N-representability conditions along a potential curve: starting from two C–H σ bonds and one Ti–C π bond of Ti(CH₂)H⁺ with its C–H3 and C–H4 bonds stretched to 1.20 Å

We compare three geometries.
A. Ti(CH₂)H⁺, linear at the metal, with its C–H3 and C–H4 bonds stretched from 1.09 to 1.20 Å. Bond lengths in Å: Ti–C 1.87.
B. Ti(CH₂)H⁺, linear at the metal, with its C–H3 and C–H4 bonds stretched from 1.09 to 1.65 Å. Bond lengths in Å: Ti–C 1.87.
C. Ti(CH₂)H⁺, linear at the metal, with its C–H3 and C–H4 bonds stretched from 1.09 to 2.25 Å. Bond lengths in Å: Ti–C 1.87.

We keep 6 electrons in 6 atom-centred combinations of RHF/def2-SVP orbitals, and freeze the other 24. They are 1 = sp(C→H3), 2 = s(H3), 3 = sp(C→H4), 4 = s(H4), 5 = dxz(Ti), 6 = px(C). At C, 1 = p(C→H3) and 3 = p(C→H4).

H = Σ h_pq E_pq + ½ Σ (pq|rs)(E_pq E_rs − δ_qr E_ps), where E_pq = a_p†a_q + b_p†b_q, and a and b annihilate up and down electrons. Our bounds are for this finite model, defined by these rounded integrals, with h_pq = h_qp, (pq|rs) = (qp|rs) = (rs|pq) and all others zero. Repulsion integrals under 5 were replaced by their mean field. All energies are in millihartree. H leaves out the nuclear repulsion and the frozen electrons' energy, which change with the geometry, so only the gaps can be compared between geometries. Each integral is given at A/B/C.
h11 = −2816/−2541/−2331, h22 = −2147/−1883/−1614, h33 = −2816/−2541/−2331, h44 = −2147/−1883/−1614, h55 = −2051/−2020/−2041, h66 = −2632/−2440/−2292, h12 = −333/−135/−51, h13 = −78/−60/−29, h14 = −57/−7/3, h23 = −57/−7/3, h24 = −46/−15/−10, h34 = −333/−135/−51, h56 = −54/−60/−78
(11|11) = 774/666/575, (11|22) = 473/364/268, (11|33) = 618/560/507, (11|44) = 352/284/225, (11|55) = 264/266/278, (11|66) = 590/554/525, (22|22) = 785/704/630, (22|33) = 352/284/225, (22|44) = 241/186/142, (22|55) = 195/176/159, (22|66) = 355/289/230, (33|33) = 774/666/575, (33|44) = 473/364/268, (33|55) = 264/266/278, (33|66) = 590/554/525, (44|44) = 785/704/630, (44|55) = 195/176/159, (44|66) = 355/289/230, (55|55) = 644/644/644, (55|66) = 282/282/282, (66|66) = 601/603/605
(12|12) = 14/9/7, (13|13) = 62/51/34, (14|14) = 6/0/0, (16|16) = 60/44/32, (23|23) = 6/0/0, (34|34) = 14/9/7, (36|36) = 60/44/32, (56|56) = 5/5/5
(11|12) = 0/−16/−20, (11|13) = 31/24/12, (11|14) = 22/8/0, (11|23) = 5/0/0, (11|34) = −23/−22/−18, (11|56) = −11/−8/0, (22|12) = 18/−5/−20, (22|13) = 20/12/0, (22|14) = 14/6/0, (22|23) = −20/−8/0, (22|34) = −8/−5/0, (33|12) = −23/−22/−18, (33|13) = 31/24/12, (33|14) = 5/0/0, (33|23) = 22/8/0, (33|34) = 0/−16/−20, (33|56) = −11/−8/0, (44|12) = −8/−5/0, (44|13) = 20/12/0, (44|14) = −20/−8/0, (44|23) = 14/6/0, (44|34) = 18/−5/−20, (55|12) = 0/0/7, (55|13) = −24/−16/0, (55|34) = 0/0/7, (55|56) = −16/−16/−16, (66|12) = −14/−20/−20, (66|13) = 10/6/6, (66|14) = 12/6/0, (66|23) = 12/6/0, (66|34) = −14/−20/−20, (66|56) = −5/0/0
(13|14) = −5/0/0, (13|23) = −5/0/0, (13|56) = −5/0/0, (16|36) = 26/12/0

We want one set of conditions that bounds the energy E of the lowest singlet well at all three geometries. Which are needed where? The variational 2-RDM (two-electron reduced density matrix) lower bound, or bootstrap, is a semidefinite program. Its unknowns are the one- and two-body moments (expectation values), and it minimizes ⟨H⟩ under conditions that the true state meets. The moments that it finds, the minimizer, need not be those of any state. They can be taken real, and averaged over spin rotations and the changes of orbitals' signs that leave H unchanged. We start with the sum rules ⟨N⟩ = 6, ⟨E_pq N⟩ = 6⟨E_pq⟩ and ⟨S²⟩ = 0, and with ⟨O†O⟩ ≥ 0 for every O that removes two electrons (the P condition), adds two (Q) or moves one (G). At each step we try further conditions, going on to larger ones, up to a limit, if none gains much. We shortlist them by their results, and from that list keep the cheapest that lowers the largest gap at least half as much as the best.

For orbital 1, say, α1 = a1†a1, β1 = b1†b1, α1′ = 1 − α1, n1 = E11, q1 = n1 − 1, S1 is its spin, and s1 projects on single occupation. Numbers are computed in floating point unless they are called proved. Proved bounds are rounded outwards. Unproved energies and gains can be off by 1 in their last digit, as we round them so that they add up. Working uses the printed numbers, an expectation value given without working uses the unrounded moments, and a 0 may be a small number rounded.

The upper bounds come from trial states. Their main configurations are given as the number of electrons in each orbital, with their weights rounded down.
At A, the lowest singlet eigenvector is at −10404.706, with 111111 21.6%, 111120 12.4%, 112011 9.2%, 201111 9.2%, 112020 6.8%, 201120 6.8%.
At B, the lowest singlet eigenvector is at −9099.272, with 111111 30.3%, 111120 15.5%, 112011 8.1%, 201111 8.1%, 112020 6.0%, 201120 6.0%.
At C, the lowest singlet eigenvector is at −8269.578, with 111111 43.8%, 111120 22.6%, 112011 5.4%, 201111 5.4%, 112020 3.9%, 201120 3.9%.

Step 1. P, Q and G leave gaps of 6.226, 8.779 and 11.482.

We look at A. We show a few of the moments, rounded, in units of 10⁻⁴. We mostly pick ones that differ a lot from the trial state's, or that a test below depends on.
moment | meaning | trial state | minimizer
s5 | dxz(Ti) singly occupied | 6090 | 6166
q5q6 | excess electrons in dxz(Ti) times excess electrons in px(C) | −3897 | −3842
S1·S6 | spin correlation of sp(C→H3) and px(C) | 211 | 287
S2·S5 | spin correlation of s(H3) and dxz(Ti) | 211 | 281
S3·S6 | spin correlation of sp(C→H4) and px(C) | 211 | 287
E31 | an electron from sp(C→H3) to sp(C→H4) | −177 | −169
E61E63 | electrons from sp(C→H3) to px(C) and from sp(C→H4) to px(C) | −49 | −165
Against the trial state, the minimizer changes the terms of H that move no electrons by −8.93. Among the others, it saves most on moving an electron from sp(C→H3) to sp(C→H4) (−0.86), then two electrons from sp(C→H3) and sp(C→H4) to px(C) (−0.60), then a pair from sp(C→H3) to px(C) (−0.51).

To find the numbered tests, we scan thousands of simple inequalities at the minimizer, and pick a few that it breaks, favouring short ones with a large estimated gain.

(1) X = α5 + β5 + α6 − 1 takes integer values, so X(X − 1) ≥ 0.
⟨½X(X − 1)⟩ = ⟨1 − α5 − β5 − α6 + α5β5 + α5α6 + β5α6⟩ = 10000 − 6786 − 6786 − 3219 + 3703 + 14 + 3070 = −4, which is impossible. The trial state gives 6.8. Mixing in 4/10.8 ≈ 37% of the trial state would repair it, so alone it can close at most that much of the gap.

We look at B.
moment | meaning | trial state | minimizer
S1·S2 | spin correlation of sp(C→H3) and s(H3) | −5020 | −5178
S1·S3 | spin correlation of sp(C→H3) and sp(C→H4) | 332 | 457
S2·S4 | spin correlation of s(H3) and s(H4) | 327 | 447
E61² | a pair from sp(C→H3) to px(C) | −100 | −269
E63² | a pair from sp(C→H4) to px(C) | −100 | −269
Against the trial state, the minimizer changes the terms of H that move no electrons by −12.70. Among the others, it saves most on moving a pair from sp(C→H3) to px(C) (−0.74), then a pair from sp(C→H4) to px(C) (−0.74), then an electron from sp(C→H3) to sp(C→H4) (−0.57).

Erdahl's T1 condition is ⟨O†O + OO†⟩ ≥ 0 for any sum O of products of three annihilators. The three-body terms cancel.
(2) This tests the amplitude for moving two electrons from s(H3) and sp(C→H4) to sp(C→H3) and s(H4) with the T1 operators u = a1a2b3, v = a1b1a4 and w = b1a2a3, writing (u,v) for ⟨u†v + vu†⟩.
(u,u) = ⟨α1α2β3 + α1′α2′β3′⟩ = ⟨1 − α1 − α2 − β3 + α1α2 + α1β3 + α2β3⟩ = 10000 − 5491 − 4502 − 5491 + 3 + 2809 + 2676 = 4
(v,v) = ⟨α1β1α4 + α1′β1′α4′⟩ = ⟨1 − α1 − β1 − α4 + α1β1 + α1α4 + β1α4⟩ = 10000 − 5491 − 5491 − 4502 + 2033 + 2378 + 2676 = 1603
(w,w) = ⟨β1α2α3 + β1′α2′α3′⟩ = ⟨1 − β1 − α2 − α3 + β1α2 + β1α3 + α2α3⟩ = 10000 − 5491 − 4502 − 5491 + 3455 + 2809 + 2378 = 3158
(u,v) = ⟨−a4†b1†b3a2⟩ = −116
(u,w) = ⟨−a1†b3†b1a3⟩ = 305
(v,w) = ⟨−a1†a4†a3a2⟩ = −2190
For O = 3u − v − w, (O,O) = 9(4) + 1603 + 3158 − 6(−116) − 6(305) + 2(−2190) = −717, which is impossible. The trial state gives 147. So alone it can close at most 717/864 ≈ 83% of the gap.

We look at C.
moment | meaning | trial state | minimizer
S1·S2 | spin correlation of p(C→H3) and s(H3) | −5859 | −6157
S1·S3 | spin correlation of p(C→H3) and p(C→H4) | 884 | 1037
S3·S4 | spin correlation of p(C→H4) and s(H4) | −5859 | −6157
E61² | a pair from p(C→H3) to px(C) | −55 | −247
E42E13 | electrons from s(H3) to s(H4) and from p(C→H4) to p(C→H3) | −2649 | −2950
Against the trial state, the minimizer changes the terms of H that move no electrons by −13.08. Among the others, it saves most on moving a pair from p(C→H3) to px(C) (−0.61), then a pair from p(C→H4) to px(C) (−0.61).

T2 is like T1, but for products of a creator followed by two annihilators.
(3) This tests the amplitude for moving two electrons from s(H3) and p(C→H4) to p(C→H3) and s(H4) with the T2 operators u = b2†a1a2, v = b4†a1a4 and w = b4†a2a3.
(u,u) = ⟨α1α2β2′ + α1′α2′β2⟩ = ⟨β2 + α1α2 − α1β2 − α2β2⟩ = 4743 + 13 − 4117 − 586 = 53
(v,v) = ⟨α1α4β4′ + α1′α4′β4⟩ = ⟨β4 + α1α4 − α1β4 − α4β4⟩ = 4743 + 2159 − 2864 − 586 = 3452
(w,w) = ⟨α2α3β4′ + α2′α3′β4⟩ = ⟨β4 + α2α3 − α2β4 − α3β4⟩ = 4743 + 2159 − 1875 − 4117 = 910
(u,v) = ⟨−a2†b4†b2a4⟩ = 688
(u,w) = ⟨a1†b4†b2a3⟩ = 117
(v,w) = ⟨a1†a4†a3a2⟩ = 1592
For O = 2u − v + w, (O,O) = 4(53) + 3452 + 910 − 4(688) + 4(117) − 2(1592) = −894, which is impossible. The trial state gives 452.

(4) W = 5 S1·S2 − 3 S1·S3 vanishes unless p(C→H3) has an unpaired electron. If only orbital 2 has one too, W ≥ −15/4, and if only 3 has, W ≥ −¾. If both have, W is ½ in the quartet and −4 or 3 in the doublets. So W ≥ −4 s1.
⟨4 s1 + 5 S1·S2 − 3 S1·S3⟩ = 4(8257) + 5(−6157) − 3(1037) = −868, which is impossible. The trial state gives 800. So alone it can close at most 868/1668 ≈ 52% of the gap.

Braces limit O to some orbitals. Three sets in braces give the orbitals for each of O's three factors. Doublet or quartet limits O to that spin. We can ask that a few orbitals have a positive reduced density matrix, with only the electron numbers and spins that the other orbitals can complete. Its higher moments are new unknowns, shared with any other condition on those orbitals.
A condition's cost is its number of Lagrange multipliers: one for an equation or inequality, and r(r + 1)/2 for each spin block with r rows, which makes 2034 for P, Q and G. Its gain is the rise in the bound when we add it and solve again.
To search for good orbitals for a type of condition, we estimate the gains of many choices at one geometry, solve with up to three of the most promising, and list the best at that geometry. Other candidates may just take the orbitals of a numbered test. In all we solve with 18 conditions, and list 12.
condition | cost | gain at A | gain at B | gain at C | largest gap
(1) alone | 1 | 0.041 | 0.005 | 0.000 | 11.482
(2) alone | 1 | 0.034 | 0.724 | 1.445 | 10.037
(4) alone | 1 | 0.000 | 0.000 | 0.316 | 11.166
(1) for every choice of orbitals | 30 | 0.041 | 0.006 | 0.100 | 11.382
doublet T1 on {1,2}{1,2}{3,4} | 36 | 0.259 | 1.144 | 2.394 | 9.088
density matrix of {1,2,3} | 105 | 0.560 | 0.925 | 1.130 | 10.352
T2 on {2,4}†{1,3}{2,4} | 172 | 0.442 | 0.761 | 1.726 | 9.756
T1 on {3,4}{1,2,3}{1,2,4} | 181 | 1.141 | 1.885 | 2.946 | 8.536
quartet T1 | 210 | 0.815 | 0.446 | 0.025 | 11.457
T1 on {1,2,3,4} | 220 | 1.336 | 2.172 | 3.118 | 8.364
doublet T1 on {6}{1,3,5,6}{1,2,3,4,5} | 351 | 2.029 | 2.709 | 2.109 | 9.373
doublet T1 on {1,3}{1,2,6}{2,3,4} | 351 | 1.734 | 2.658 | 2.834 | 8.648
We keep doublet T1 on {1,2}{1,2}{3,4}, and the gaps become 5.967, 7.635 and 9.088.

Step 2. The largest gap is at C.
moment | meaning | trial state | minimizer
S1·S6 | spin correlation of p(C→H3) and px(C) | 604 | 806
S2·S6 | spin correlation of s(H3) and px(C) | −701 | −920
S3·S6 | spin correlation of p(C→H4) and px(C) | 604 | 722
S5·S6 | spin correlation of dxz(Ti) and px(C) | −4671 | −4901
E63² | a pair from p(C→H4) to px(C) | −55 | −233

(5) This tests the spins and occupations of p(C→H4), dxz(Ti) and px(C) with the T1 operators u = b3a5a6, v = a3a5b6 and w = a4a6b6.
(u,u) = ⟨β3α5α6 + β3′α5′α6′⟩ = ⟨1 − β3 − α5 − α6 + β3α5 + β3α6 + α5α6⟩ = 0
(v,v) = ⟨α3α5β6 + α3′α5′β6′⟩ = ⟨1 − α3 − α5 − β6 + α3α5 + α3β6 + α5β6⟩ = 2826
(w,w) = ⟨α4α6β6 + α4′α6′β6′⟩ = ⟨1 − α4 − α6 − β6 + α4α6 + α4β6 + α6β6⟩ = 1894
(u,v) = ⟨−a3†b6†b3a6⟩ = 481
(u,w) = ⟨a4†b6†b3a5⟩ = 113
(v,w) = ⟨a4†a6†a5a3⟩ = 1662
For O = 10u − 2v + w, (O,O) = 100(0) + 4(2826) + 1894 − 40(481) + 20(113) − 4(1662) = −10430, which is impossible. The trial state gives 3167.

(6) This tests the spins and occupations of p(C→H3), dxz(Ti) and px(C) with the T2 operators u = b5†a5a6, v = b1†a1a6 and w = b3†a3a6.
(u,u) = ⟨α5β5′α6 + α5′β5α6′⟩ = ⟨β5 − α5β5 + α5α6 − β5α6⟩ = 6570 − 3258 + 48 − 3315 = 45
(v,v) = ⟨α1β1′α6 + α1′β1α6′⟩ = ⟨β1 − α1β1 + α1α6 − β1α6⟩ = 5234 − 1122 + 2014 − 1477 = 4649
(w,w) = ⟨α3β3′α6 + α3′β3α6′⟩ = ⟨β3 − α3β3 + α3α6 − β3α6⟩ = 5232 − 1127 + 1990 − 1509 = 4586
(u,v) = ⟨−a1†b5†b1a5⟩ = −596
(u,w) = ⟨−a3†b5†b3a5⟩ = −442
(v,w) = ⟨−a1†b3†b1a3⟩ = 678
For O = 17u + 2v + w, (O,O) = 289(45) + 4(4649) + 4586 + 68(−596) + 34(−442) + 4(678) = −16657, which is impossible. The trial state gives 14625. So alone it can close at most 16657/31282 ≈ 53% of the gap.

T2′ extends T2 by letting each of its two squares add its own single annihilators, on any of the same orbitals, to O.
We solve with 26 conditions, and list 12. From a long list like this one we also drop some at random, but never the best of all at that geometry.
condition | cost | gain at A | gain at B | gain at C | largest gap
(6) alone | 1 | 0.000 | 0.097 | 0.598 | 8.490
density matrix of {3,5,6} | 105 | 0.214 | 0.655 | 0.973 | 8.115
T2 on {5,6}†{3,4}{1,3,4} | 157 | 0.784 | 1.267 | 0.702 | 8.386
quartet T1 | 210 | 0.633 | 0.258 | 0.085 | 9.003
T2 on {1,3,5}†{6}{1,3,5} | 216 | 0.013 | 0.257 | 0.800 | 8.288
T1 on {3,4,5,6} | 220 | 0.941 | 1.443 | 1.580 | 7.508
T2′ on {2,3,4}†{5,6}{5,6} | 259 | 0.445 | 0.926 | 1.198 | 7.890
T1 on {1,6}{2,5}{2,3,5,6} | 289 | 1.387 | 1.551 | 1.842 | 7.246
doublet T1 on {6}{1,4,5,6}{1,2,3,4,5} | 351 | 1.946 | 2.350 | 2.380 | 6.708
density matrix of {2,4,5,6} | 860 | 1.774 | 2.689 | 2.755 | 6.333
T1 on {1,2,3,5,6} | 875 | 2.216 | 2.327 | 2.293 | 6.795
T1 on {1,3,4,5,6} | 875 | 2.293 | 2.612 | 2.459 | 6.629
We keep T1 on {3,4,5,6}, and the gaps become 5.026, 6.192 and 7.508.

Step 3. The largest gap is at C.
moment | meaning | trial state | minimizer
S1·S6 | spin correlation of p(C→H3) and px(C) | 604 | 823
S2·S5 | spin correlation of s(H3) and dxz(Ti) | 604 | 778
S5·S6 | spin correlation of dxz(Ti) and px(C) | −4671 | −4822
E31 | an electron from p(C→H3) to p(C→H4) | 128 | 180
E61² | a pair from p(C→H3) to px(C) | −55 | −236

(7) This tests the amplitude for moving two electrons from p(C→H3) and dxz(Ti) to s(H3) and px(C) with the T1 operators u = b1a5a6, v = a1a5b6 and w = a2a6b6.
(u,u) = ⟨β1α5α6 + β1′α5′α6′⟩ = ⟨1 − β1 − α5 − α6 + β1α5 + β1α6 + α5α6⟩ = 23
(v,v) = ⟨α1α5β6 + α1′α5′β6′⟩ = ⟨1 − α1 − α5 − β6 + α1α5 + α1β6 + α5β6⟩ = 2712
(w,w) = ⟨α2α6β6 + α2′α6′β6′⟩ = ⟨1 − α2 − α6 − β6 + α2α6 + α2β6 + α6β6⟩ = 1910
(u,v) = ⟨−a1†b6†b1a6⟩ = 548
(u,w) = ⟨a2†b6†b1a5⟩ = 149
(v,w) = ⟨a2†a6†a5a1⟩ = 1649
For O = 7u − 2v + w, (O,O) = 49(23) + 4(2712) + 1910 − 28(548) + 14(149) − 4(1649) = −5969, which is impossible. The trial state gives 2171.

We solve with 19 conditions, and list 10.
condition | cost | gain at A | gain at B | gain at C | largest gap
(7) with any coefficients | 6 | 0.000 | 0.027 | 0.533 | 6.975
density matrix of {1,5,6} | 105 | 0.096 | 0.260 | 0.749 | 6.759
T2 on {1,2,6}†{5}{2,5,6} | 141 | 0.226 | 0.431 | 0.918 | 6.590
quartet T1 | 210 | 0.707 | 0.232 | 0.150 | 7.358
T1 on {1,2,5,6} | 220 | 0.499 | 0.844 | 1.361 | 6.147
T2′ on {1,2,4}†{5,6}{5,6} | 259 | 0.287 | 0.502 | 0.778 | 6.730
density matrix of {1,3,5,6} | 860 | 2.170 | 2.240 | 1.467 | 6.041
density matrix of {1,2,5,6} | 860 | 0.855 | 1.204 | 2.279 | 5.229
T1 on {1,2,3,5,6} | 875 | 1.849 | 1.991 | 1.504 | 6.004
T2′ on {1,2,5,6}†{5,6}{1,2,5} | 1588 | 0.551 | 0.784 | 1.171 | 6.337
We keep T1 on {1,2,5,6}, and the gaps become 4.527, 5.348 and 6.147.

Step 4. The largest gap is at C.
moment | meaning | trial state | minimizer
S1·S3 | spin correlation of p(C→H3) and p(C→H4) | 884 | 992
S1·S5 | spin correlation of p(C→H3) and dxz(Ti) | −701 | −905
S2·S6 | spin correlation of s(H3) and px(C) | −701 | −860
E31 | an electron from p(C→H3) to p(C→H4) | 128 | 199
E41E32 | electrons from p(C→H3) to s(H4) and from s(H3) to p(C→H4) | 103 | 589

(8) This tests the amplitude for moving two electrons from p(C→H3) and s(H3) to p(C→H4) and s(H4) with the T1 operators u = b1a3a4, v = a1b1a2 and w = a1b3a4.
(u,u) = ⟨β1α3α4 + β1′α3′α4′⟩ = ⟨1 − β1 − α3 − α4 + β1α3 + β1α4 + α3α4⟩ = 131
(v,v) = ⟨α1β1α2 + α1′β1′α2′⟩ = ⟨1 − α1 − β1 − α2 + α1β1 + α1α2 + β1α2⟩ = 36
(w,w) = ⟨α1β3α4 + α1′β3′α4′⟩ = ⟨1 − α1 − β3 − α4 + α1β3 + α1α4 + β3α4⟩ = 3327
(u,v) = ⟨−a3†a4†a2a1⟩ = 85
(u,w) = ⟨−a1†b3†b1a3⟩ = 661
(v,w) = ⟨a4†b3†b1a2⟩ = 125
For O = 6u − 4v − w, (O,O) = 36(131) + 16(36) + 3327 − 48(85) − 12(661) + 8(125) = −2393, which is impossible. The trial state gives 1881.

We solve with 16 conditions, and list 10.
condition | cost | gain at A | gain at B | gain at C | largest gap
T1 on {1}{1,3}{2,4} | 24 | 0.020 | 0.035 | 0.067 | 6.080
doublet T1 on {1,2,3,4} | 210 | 0.901 | 1.165 | 0.691 | 5.456
quartet T1 | 210 | 0.880 | 0.424 | 0.052 | 6.095
density matrix of {1,2,3,4} | 860 | 2.036 | 2.048 | 1.359 | 4.788
density matrix of {1,2,4,5} | 860 | 1.245 | 1.098 | 1.580 | 4.567
T2′ on {1,2,3,4}†{1,2}{2,3,4} | 1588 | 0.958 | 1.019 | 0.557 | 5.590
T2′ on {1,2,5,6}†{2,4}{1,2,3,4} | 2040 | 1.074 | 1.106 | 0.268 | 5.879
T2′ on {1,2,3,4}†{1,2,3}{1,3,4} | 2380 | 1.256 | 1.260 | 0.690 | 5.457
all of T1 | 2695 | 3.437 | 3.016 | 1.153 | 4.994
T2′ on {1,2,3,4,5}†{1,2,3,6}{1,3,5,6} | 9403 | 3.444 | 3.285 | 2.203 | 3.944
We keep the density matrix of {1,2,4,5}, and the gaps become 3.282, 4.250 and 4.567.

Step 5. The largest gap is at C.
moment | meaning | trial state | minimizer
S1·S5 | spin correlation of p(C→H3) and dxz(Ti) | −701 | −816
S2·S5 | spin correlation of s(H3) and dxz(Ti) | 604 | 684
S2·S6 | spin correlation of s(H3) and px(C) | −701 | −837
E31 | an electron from p(C→H3) to p(C→H4) | 128 | 237
E43 | an electron from p(C→H4) to s(H4) | 7378 | 7289

We solve with 7 conditions, and list 6.
condition | cost | gain at A | gain at B | gain at C | largest gap
density matrix of {2,3,4,5} | 860 | 0.711 | 0.893 | 2.025 | 3.357
doublet T1 | 2485 | 2.330 | 2.228 | 0.847 | 3.720
all of T1 | 2695 | 2.330 | 2.228 | 0.847 | 3.720
T2 on {1,2,3,4,5,6}†{3,6}{1,2,3,4,5,6} | 8745 | 1.878 | 1.873 | 1.529 | 3.038
T2′ on {1,2,4,5,6}†{1,2,3,4}{1,2,3,6} | 9403 | 1.984 | 2.054 | 1.661 | 2.906
T2 on {1,2,3,4,5,6}†{3,4,5,6}{1,3,4,5,6} | 12270 | 2.337 | 2.662 | 2.110 | 2.457
We keep the density matrix of {2,3,4,5}, and the gaps become 2.571, 3.357 and 2.542.

Step 6. The largest gap is at B.
moment | meaning | trial state | minimizer
S1·S3 | spin correlation of sp(C→H3) and sp(C→H4) | 332 | 303
S2·S3 | spin correlation of s(H3) and sp(C→H4) | −366 | −342
S2·S4 | spin correlation of s(H3) and s(H4) | 327 | 304
E31 | an electron from sp(C→H3) to sp(C→H4) | 219 | 327
E61E63 | electrons from sp(C→H3) to px(C) and from sp(C→H4) to px(C) | −42 | −180

We solve with 8 conditions, and list 5.
condition | cost | gain at A | gain at B | gain at C | largest gap
quartet T1 | 210 | 0.534 | 0.153 | 0.029 | 3.204
density matrix of {1,3,5,6} | 860 | 1.466 | 2.271 | 1.548 | 1.105
all of T1 | 2695 | 1.731 | 1.771 | 0.751 | 1.791
T2′ on {5,6}†{1,2,3,4,5,6}{1,2,3,4,5,6} | 4035 | 1.298 | 1.239 | 0.351 | 2.191
T2′ on {1,2,3,4,5,6}†{4,5,6}{1,2,4,5,6} | 11076 | 1.983 | 2.490 | 1.495 | 1.047
We keep the density matrix of {1,3,5,6}, and the gaps become 1.105, 1.086 and 0.994.

The non-parallelity error, the largest gap less the smallest, has gone from 5.256 to 0.111. For comparison, P, Q and G would leave 1.090, 2.332 and 4.994 with all of T1 at a cost of 2695, or 0.116, 0.530 and 1.701 with all of T2′ at a cost of 30201.

For the conditions that we kept, the Lagrange multipliers write H as a constant plus terms with nonnegative expectation values (a sum-of-squares certificate, too long to print). Rounding them and the trial states, checking in exact arithmetic and rounding the result outwards proves −10405.812 ≤ E(A) ≤ −10404.705, −9100.359 ≤ E(B) ≤ −9099.272 and −8270.573 ≤ E(C) ≤ −8269.578.
Evaluating the certificate in the trial state shows where the remaining gap at A is, rounded so as to add up: 0.118 in P, 0.103 in Q, 0.611 in G, 0.032 in T1 on {3,4,5,6}, 0.032 in T1 on {1,2,5,6}, 0.048 in the density matrix of {1,2,4,5}, 0.048 in the density matrix of {2,3,4,5} and 0.113 in the density matrix of {1,3,5,6}. The other condition has under 0.001.